Two bosons and an impurity in a one-dimensional trap

Two identical bosons A of mass 1 and an atom B of mass 2 move on a continuous line, each in a harmonic trap with ħ = ω = 1. Pairs repel by gδ(x − x′), with g(AA) = 0.5 and g(AB) = 0.5. E is the lowest level of even parity of the internal motion, without the centre of mass's ½.

Bounds are rounded outwards (lower ones down, upper ones up). Gaps come from the printed numbers.

In mass-scaled coordinates this is a plane oscillator, where a pair of reduced mass μ makes a δ line of strength γ = g√μ: 0.5√(1/2) = 0.35355 for AA and 0.5√(2/3) = 0.40825 for AB. Each ordering fills a wedge of angle φ, with cos²φ = (1/2) × (2/3)/1² = 1/3 (54.736°) for AAB and cos²φ = (2/3) × (2/3)/2² = 1/9 (70.529°) for ABA. Free levels are 1, 3, 3, 5, 5, 5, 7, 7, …, and hard cores on all three pairs give 1 + 180°/70.529° in ABA, so 1 ≤ E ≤ 3.553.

In the free state with (0, 0) quanta along and across AA, √π V = 0.35355 + 2 × 0.40825 ≈ 1.170, so first order estimates 1 + 1.170/√π = 1.660.

Weinstein weakens each line by letting it act on only n Hermite modes. With G their free resolvent, each negative eigenvalue of 1/γ + G(ε) is a level lifted above ε. Take ε = 1.54 and the mode exp(−x²/2), which leaves 1.04 for the motion across. On one line G = Γ(−0.27)/2Γ(0.23) = −0.58597. Between lines √π G = Σⱼ C(2j, j) 4⁻ʲ cos²ʲφ/(2j + 1 − ε):
AA and AB: −1/0.54 + (1/6)/1.46 + (1/24)/3.46 + (5/432)/5.46 + (35/10368)/7.46 + …, so the whole series gives G = −0.97206
AB and the other AB: −1/0.54 + (1/18)/1.46 + (1/216)/3.46 + (5/11664)/5.46 + 4.17×10⁻⁵/7.46 + …, so G = −1.02252.
On AA and the normalized sum of the AB modes (whose coupling to AA gains √2), 1/γ + G = [[2.82843 − 0.58597, −1.37470], [−1.37470, 2.44949 − 0.58597 − 1.02252]], with eigenvalues −0.0013 and 3.08. Of one free level under 1.54, none can stay, so E ≥ 1.54. At 1.59, [[2.339, −1.246], [−1.246, 1.027]] lifts zero of one, too few.

Rayleigh–Ritz with polynomials in each wedge's polar coordinates gives upper bounds. Gaps are relative to the shift from 1, about 0.555.
n | trial functions | lower | upper | gap | time
1 | 6 | 1.540 | 1.556 | 2.9% | 80 ms
2 | 15 | 1.5518 | 1.5546 | 0.50% | 90 ms
4 | 45 | 1.55387 | 1.55454 | 0.12% | 0.10 s
8 | 91 | 1.55433 | 1.55454 | 0.038% | 0.13 s
16 | 191 | 1.554472 | 1.554536 | 0.012% | 0.24 s
32 | 305 | 1.554514 | 1.554536 | 0.0040% | 0.57 s
So 1.554514 ≤ E ≤ 1.554536. Eight modes give 1.391 without AA (whose trial ⟨V⟩ is 0.140) and 1.174 without AB (whose trial ⟨V⟩ is 0.323).

The same methods enclose the other low levels of this symmetry.
level | free | bounds (lower at n = 8) | all cores hard
second | 3 | [3.159456, 3.159458] | 1 + 180°/54.736° ≈ 4.289 in AAB
third | 3 | [3.44554, 3.44587] | 3 + 180°/70.529° ≈ 5.552 in ABA
fourth | 5 | [5.132997, 5.132999] | 3 + 180°/54.736° ≈ 6.289 in AAB
fifth | 5 | [5.268940, 5.268941] | 5 + 180°/70.529° ≈ 7.552 in ABA
sixth | 5 | [5.38691, 5.38733] | 1 + 360°/54.736° ≈ 7.577 in AAB

Scaling all couplings:
g(AA), g(AB) | lower at n = 16 | upper
0.05, 0.05 | 1.0648117 | 1.0648119
0.25, 0.25 | 1.301720 | 1.301733
1, 1 | 1.95014 | 1.95038
5, 5 | 3.08559 | 3.08586